From D towards DQG, one inequality at a time: H₂CCHCO with its C1–C2–C3–H2 dihedral at 125°, (5e, 4o)

The model geometry is planar Cs, with these bond lengths in Å: C1–O 1.16; C1–C2 1.34; C2–C3 1.41; C2–H1 1.10; C3–H2 1.08; C3–H3 1.09. Angles: O–C1–C2 180°, C1–C2–C3 127°, H1–C2–C3 120°, H2–C3–C2 120°, H3–C3–C2 122°. Dihedral: C1–C2–C3–H2 180°. From there the two halves turn rigidly about C2–C3, until the dihedral C1–C2–C3–H2 is 125°. H is the Coulomb Hamiltonian of 5 electrons in the 4 natural orbitals of a doublet CASSCF/cc-pVDZ solution, with 12 inner orbitals kept full. This finite model is defined by its integrals in double precision, and its lower bounds say nothing about the continuum.

Orbitals (main atomic weights):
1: π(C1–O); O 2p 76%, C1 2p 23%
2: π(C1–C2); C2 2p 62%, C1 2p 23%
3: C3 2p
4: π*(C1–O, C1–C2); C1 2p 49%, C2 2p 35%

The determinant Φ with occupations |2210⟩ and unpaired spins up lies at −190.1390 hartree. E is H's lowest doublet eigenvalue, in millihartree (mEh) from there, and −E will be called the correlation energy. Starting from the D lower bound, how much does each short violated inequality of type Q or G buy?

Energy bounds are rounded outwards (lower ones down, upper ones up). The gaps and percentages that follow come from the printed numbers, and are rounded up where marked ≤.

⟨H⟩ is linear in the one- and two-electron density matrices (the moments), so its minimum under conditions that every state obeys is a lower bound, here certified in interval arithmetic. The minimizing moments are called the optimum. With annihilators a, occupations n = a†a and their total N, ⟨B†B⟩ ≥ 0 for any linear combination B of monomials aa (D), a†a† (Q) or a†a (G). With S_z = S = 1/2, the sum rules are ⟨X(N↑ − 3)⟩ = ⟨X(N↓ − 2)⟩ = ⟨XS₊⟩ = 0 for X = 1 or a†a.

Full CI (20 doublet functions) gives a state Ψ with the leading weights |2210⟩ 0.969, |2012⟩ 0.021, |2111⟩ 0.0050, |2102⟩ 0.0020, |0212⟩ 0.0018, |2021⟩ 0.00068 and occupations 1.996, 1.949, 0.999, 0.056. Ψ proves E ≤ −24.3928 and is numerically exact, so a lower bound's gap to that is its own slack. D gives E ≥ −1376.1, a gap of 5541% of the correlation energy, and DQG gives E ≥ −24.3929 (≤ 0.00041%, in 0.1 s). Each step below finds a few monomials that expose a violation in the last optimum, imposes the condition on all their combinations (a small block of its matrix), and minimizes again. Progress is given as a share of the way from D to DQG. Moments are uncertified, and those of the D optimum include the occupations 2.391, 2.046, 0.311, 0.253.

Step 1. The optimum violates G on orbitals 1 [π(C1–O)] and 2 [π(C1–C2)]. For B = a†₁↑a₂↓, B†B = (1−n₁↑)n₂↓ = n₂↓ − n₁↑n₂↓ has the mean 0.002 in Ψ, but −1.361 in that optimum. Then E ≥ −1219.9, up by 156.2, and 12% of the way.

Step 2. The optimum violates G on orbitals 1 [π(C1–O)] and 3 [C3 2p]. For B = a†₁↑a₃↓, B†B = (1−n₁↑)n₃↓ = n₃↓ − n₁↑n₃↓ has the rounded mean 0.000 in Ψ, but −1.792 in that optimum. Then E ≥ −888.7, up by 331.2, and 36% of the way.

Step 3. The optimum violates G on orbitals 1 [π(C1–O)] and 2 [π(C1–C2)]. For B = a†₂↑a₁↓, B†B = n₁↓(1−n₂↑) = n₁↓ − n₁↓n₂↑ has the mean 0.023 in Ψ, but −0.852 in that optimum. Then E ≥ −831.4, up by 57.3, and 40% of the way.

Step 4. The optimum violates G on orbitals 1 [π(C1–O)] and 2 [π(C1–C2)]. Take B₁ = a†₁↑a₂↓ and B₂ = a†₂↑a₂↓.
rounded mean of | Ψ | after step 3
B₁†B₁ = (1−n₁↑)n₂↓ = n₂↓ − n₁↑n₂↓ | 0.002 | 0.000
B₂†B₂ = (1−n₂↑)n₂↓ = n₂↓ − n₂↑n₂↓ | 0.001 | −0.077
B₁†B₂ = −n₂↓a†₂↑a₁↑ | 0.000 | −0.751
The last column's −0.077 for B₂ is already impossible, and the cross term makes it worse. For B = B₁ + B₂, ⟨B†B⟩ = 0.000 − 0.077 − 2×0.751 = −1.579, against 0.003 in Ψ. Then E ≥ −753.5, up by 77.9, and 46% of the way.

Step 5. The optimum violates G on orbitals 1 [π(C1–O)] and 3 [C3 2p]. For B = a†₃↑a₁↓, B†B = n₁↓(1−n₃↑) = n₁↓ − n₁↓n₃↑ has the mean 0.005 in Ψ, but −0.738 in that optimum. Then E ≥ −706.1, up by 47.4, and 50% of the way.

Step 6. The optimum violates G on orbitals 1 [π(C1–O)], 2 [π(C1–C2)] and 3 [C3 2p]. Take B₁ = a†₃↑a₁↓ and B₂ = a†₂↑a₁↓.
rounded mean of | Ψ | after step 5
B₁†B₁ = n₁↓(1−n₃↑) = n₁↓ − n₁↓n₃↑ | 0.005 | 0.000
B₂†B₂ = n₁↓(1−n₂↑) = n₁↓ − n₁↓n₂↑ | 0.023 | 0.000
B₁†B₂ = −n₁↓a†₂↑a₃↑ | 0.008 | 0.933
In the last column B₁ has a mean square of about zero, which by Cauchy–Schwarz leaves no room for such a cross term. For B = B₁ − B₂, ⟨B†B⟩ = 0.000 + 0.000 − 2×0.933 = −1.866, against 0.012 in Ψ. Then E ≥ −690.1, up by 16.0, and 51% of the way.

Step 7. The optimum violates G on orbitals 1 [π(C1–O)] and 4 [π*(C1–O, C1–C2)]. For B = a†₁↑a₄↓, B†B = (1−n₁↑)n₄↓ = n₄↓ − n₁↑n₄↓ has the mean 0.002 in Ψ, but −0.507 in that optimum. Then E ≥ −669.4, up by 20.7, and 52% of the way.

Step 8. The optimum violates G on orbitals 1 [π(C1–O)], 2 [π(C1–C2)] and 3 [C3 2p]. Take B₁ = a†₁↑a₃↓ and B₂ = a†₂↑a₃↓.
rounded mean of | Ψ | after step 7
B₁†B₁ = (1−n₁↑)n₃↓ = n₃↓ − n₁↑n₃↓ | 0.000 | 0.000
B₂†B₂ = (1−n₂↑)n₃↓ = n₃↓ − n₂↑n₃↓ | 0.001 | −0.133
B₁†B₂ = −n₃↓a†₂↑a₁↑ | 0.000 | −0.516
The last column's −0.133 for B₂ is already impossible, and the cross term makes it worse. For B = B₁ + B₂, ⟨B†B⟩ = 0.000 − 0.133 − 2×0.516 = −1.165, against 0.001 in Ψ. Then E ≥ −635.5, up by 33.9, and 55% of the way.

Step 9. The optimum violates G on orbitals 1 [π(C1–O)], 2 [π(C1–C2)] and 3 [C3 2p]. Take B₁ = a†₁↑a₂↓ and B₂ = a†₃↑a₂↓.
rounded mean of | Ψ | after step 8
B₁†B₁ = (1−n₁↑)n₂↓ = n₂↓ − n₁↑n₂↓ | 0.002 | 0.015
B₂†B₂ = n₂↓(1−n₃↑) = n₂↓ − n₂↓n₃↑ | 0.000 | −0.009
B₁†B₂ = −n₂↓a†₃↑a₁↑ | 0.000 | −0.565
The last column's −0.009 for B₂ is already impossible, and the cross term makes it worse. For B = B₁ + B₂, ⟨B†B⟩ = 0.015 − 0.009 − 2×0.565 = −1.124, against 0.002 in Ψ. Then E ≥ −617.6, up by 17.9, and 56% of the way.

Step 10. The optimum violates Q on orbitals 1 [π(C1–O)] and 2 [π(C1–C2)]. Take B₁ = a†₁↑a†₂↓ and B₂ = a†₁↑a†₁↓.
rounded mean of | Ψ | after step 9
B₁†B₁ = (1−n₁↑)(1−n₂↓) = 1 − n₁↑ − n₂↓ + n₁↑n₂↓ | 0.000 | 0.138
B₂†B₂ = (1−n₁↑)(1−n₁↓) = 1 − n₁↑ − n₁↓ + n₁↑n₁↓ | 0.002 | −0.138
B₁†B₂ = −(1 − n₁↑)a†₁↓a₂↓ | 0.000 | −0.465
The last column's −0.138 for B₂ is already impossible, and the cross term makes it worse. For B = B₁ + B₂, ⟨B†B⟩ = 0.138 − 0.138 − 2×0.465 = −0.930, against 0.002 in Ψ. Then E ≥ −568.8, up by 48.8, and 60% of the way.

Some later steps, taken in the same way:
step | type | the block's lowest eigenvalue | E ≥ | of the way | gap over −E
15 | Q | −0.37 | −467.9 | 67% | 1818%
20 | Q | −0.48 | −393.7 | 73% | 1514%
30 | Q | −0.27 | −258.1 | 83% | 958%
40 | G | −0.21 | −149.5 | 91% | 513%

At step 10, withdrawing the block of step 1, 2, 3, 4, 5, 6, 7, 8, 9 or 10 would cost under 0.1, under 0.1, under 0.1, 28.5, under 0.1, 16.9, under 0.1, 17.9, 10.6 or 48.8 mEh. After step 40, the whole matrices still have an eigenvalue of −0.41 in Q and −0.65 in G.